Pairing of 43 active nucleons in orbits of a spherical Nilsson potential: quasi-spin bounds

Above a frozen core, the model keeps six levels (0h11/2, 1d3/2, 2s1/2, 0h9/2, 0i13/2, 1f7/2) at ε = 0, 1, 1.3, 5.3, 6.1, 6.2 MeV, with room for 6, 2, 1, 5, 7, 4 time-reversed pairs. Of the 43 nucleons, one in 0h11/2 stays unpaired (seniority 1), and its fixed energy 0 is left out. With p_j pairs in level j, and S₊ = Σ S_j₊ creating a pair in any state,
H = 2 p₂ + 2.6 p₃ + 10.6 p₄ + 12.2 p₅ + 12.4 p₆ − G S₊S₋, G = 0.6 MeV.
Bound the lowest energy E in this sector.

Bounds are rounded outwards (lower ones down, upper ones up), and the terms that go into them to the safe side. Gaps come from the printed numbers, unless stated otherwise.

Blocking leaves Ω = 5, 2, 1, 5, 7, 4 places for 21 pairs. The levels are quasi-spins 5/2, 1, 1/2, 5/2, 7/2, 2, with S_j₊S_j₋ = p_j(Ω_j − p_j + 1). The Fermi sea p = (5, 2, 1, 5, 7, 1) gives E ≤ 157.4 − 0.6·(5·1 + 2·1 + 1·1 + 5·1 + 7·1 + 1·4) = 143. The total quasi-spin is ≤ 12, so its Casimir gives S₊S₋ ≤ 21·4 = 84 and E ≥ 157.4 − 0.6·84 = 107. The state φ that attains 84 fills each level to 7/8, and has energy (7/8)·194.6 − 50.4 ≤ 119.88.

Schur complement. The state φ draws 21 of 24 places without replacement, so its energy variance is (21·3/23)·[2233.48/24 − (194.6/24)²] ≤ 74.824. Orthogonal to φ the quasi-spin is ≤ 11, so S₊S₋ ≤ 20·3 and H ≥ 157.4 − 0.6·60 = 121.4. The lower root of (119.875 − E)(121.4 − E) = 74.824 gives E ≥ 111.95.

Hole pairs as bosons. The full levels have Σ 2ε_jΩ_j = 194.6, and S₊S₋ = S₋S₊ + 18. Since Ω_j − p_j ≥ S_j₋S_j₊/Ω_j, Cauchy–Schwarz shows that each of the 3 missing pairs takes away at most z, for any z > 12.4 with G Σ Ω_j/(z − 2ε_j) ≤ 1. At z = 23.924 that sum is 0.6·(5/23.924 + 2/21.924 + 1/21.324 + 5/13.324 + 7/11.724 + 4/11.524) < 1, so E ≥ 194.6 − 10.8 − 3·23.924 ≥ 112.02.

Two-level pieces. Write H as a sum of five pieces, each with one step of the spectrum and a share of G, so that E is at least the sum of their minima. With q pairs above level k, a piece is tridiagonal in q, for two quasi-spins that Perron–Frobenius makes maximal.
k | piece | quasi-spins | q | lowest ≥
1 | 2 q − 0.06 S₊S₋ | 5/2, 19/2 | 16 to 19 | 27.526
2 | 0.6 q − 0.024 S₊S₋ | 7/2, 17/2 | 14 to 17 | 6.670
3 | 8 q − 0.396 S₊S₋ | 4, 8 | 13 to 16 | 75.641
4 | 1.6 q − 0.108 S₊S₋ | 13/2, 11/2 | 8 to 11 | 5.669
5 | 0.2 q − 0.012 S₊S₋ | 10, 2 | 1 to 4 | −0.384
Piece 1 has diagonal (27.86, 30.46, 33.3, 36.38) and off-diagonal −0.06·(√255, √288, √171). Shifted by −27.526, its pivots are 0.334, 0.185, 0.185, 5.5 > 0.
Piece 2 has diagonal (6.888, 7.632, 8.472, 9.408) and off-diagonal −0.024·(√315, √384, √255). Shifted by −6.670, its pivots are 0.218, 0.130, 0.0967, 1.2 > 0.
Piece 3 has diagonal (80.24, 89.824, 100.992, 113.744) and off-diagonal −0.396·(√336, √420, √288). Shifted by −75.641, its pivots are 4.60, 2.73, 1.19, 0.19 > 0.
Summing all five, E ≥ 115.12.

Barta. No off-diagonal element of H is positive, so E is at least the least local energy Hψ/ψ of any ψ > 0. With the amplitude Π x_j^p_j on each placement of the 21 pairs, Hψ/ψ = Σ 2ε_j p_j − G[21 + (Σ p_j/x_j)(Σ (Ω_j − p_j) x_j)]. For x = 1, 0.916, 0.892, 0.557, 0.49, 0.482, the five lowest of the 49 fillings p and the highest are
(5, 2, 1, 5, 7, 1): 157.4 − 0.6·(21 + 33.6416·1.446) ≥ 115.612
(5, 2, 1, 5, 6, 2): 157.6 − 0.6·(21 + 33.6755·1.454) ≥ 115.621
(5, 2, 1, 5, 5, 3): 157.8 − 0.6·(21 + 33.7093·1.462) ≥ 115.630
(5, 2, 1, 2, 7, 4): 162.8 − 0.6·(21 + 34.4797·1.671) ≥ 115.630
(5, 2, 1, 5, 4, 4): 158 − 0.6·(21 + 33.7432·1.47) ≥ 115.638
(3, 2, 1, 5, 7, 3): 182.2 − 0.6·(21 + 35.791·2.482) ≥ 116.300
So E ≥ 115.612.

The projected BCS state (S₁₊ + 0.91 S₂₊ + 0.89 S₃₊ + 0.54 S₄₊ + 0.48 S₅₊ + 0.47 S₆₊)²¹|blocked⟩/21! has a squared norm of about 5.48×10⁻⁶, the t²¹ coefficient of (1 + t)⁵ (1 + 0.8281 t)² (1 + 0.7921 t) (1 + 0.2916 t)⁵ (1 + 0.2304 t)⁷ (1 + 0.2209 t)⁴. It has ⟨p⟩ ≈ 4.78, 1.90, 0.945, 4.30, 5.79, 3.28 and, from unrounded values, Σ 2ε_j⟨p_j⟩ ≤ 163.23555 and ⟨S₊S₋⟩ ≥ 79.02332, so E ≤ 163.23555 − 0.6·79.02332 ≤ 115.8216. Barta's least and greatest local energies Hψ/ψ for a converged ψ > 0 (49 components, 20 ms) give 115.8207 ≤ E ≤ 115.8208, with ⟨p⟩ ≈ 4.78, 1.90, 0.945, 4.31, 5.79, 3.29. That upper bound is a gain of 27.1792 MeV on the sea, of which this projected state misses 0.0029%.

The column G = 0.6 gives the gap from each lower bound above to 115.8208, as a share of that gain. The other two use their own gains, and retuned, unrounded bounds.
method | G = 0.15 | G = 0.6 | G = 2.4 | time
Casimir | 96% | 32% | 8.8% | <1 ms
Schur | 131% | 14% | 0.29% | <1 ms
bosons | 22% | 14% | 8.5% | 0.2 s
two-level pieces | 18% | 2.6% | 0.18% | 0.1 s
Barta | 2.1% | 0.77% | 0.076% | 30 ms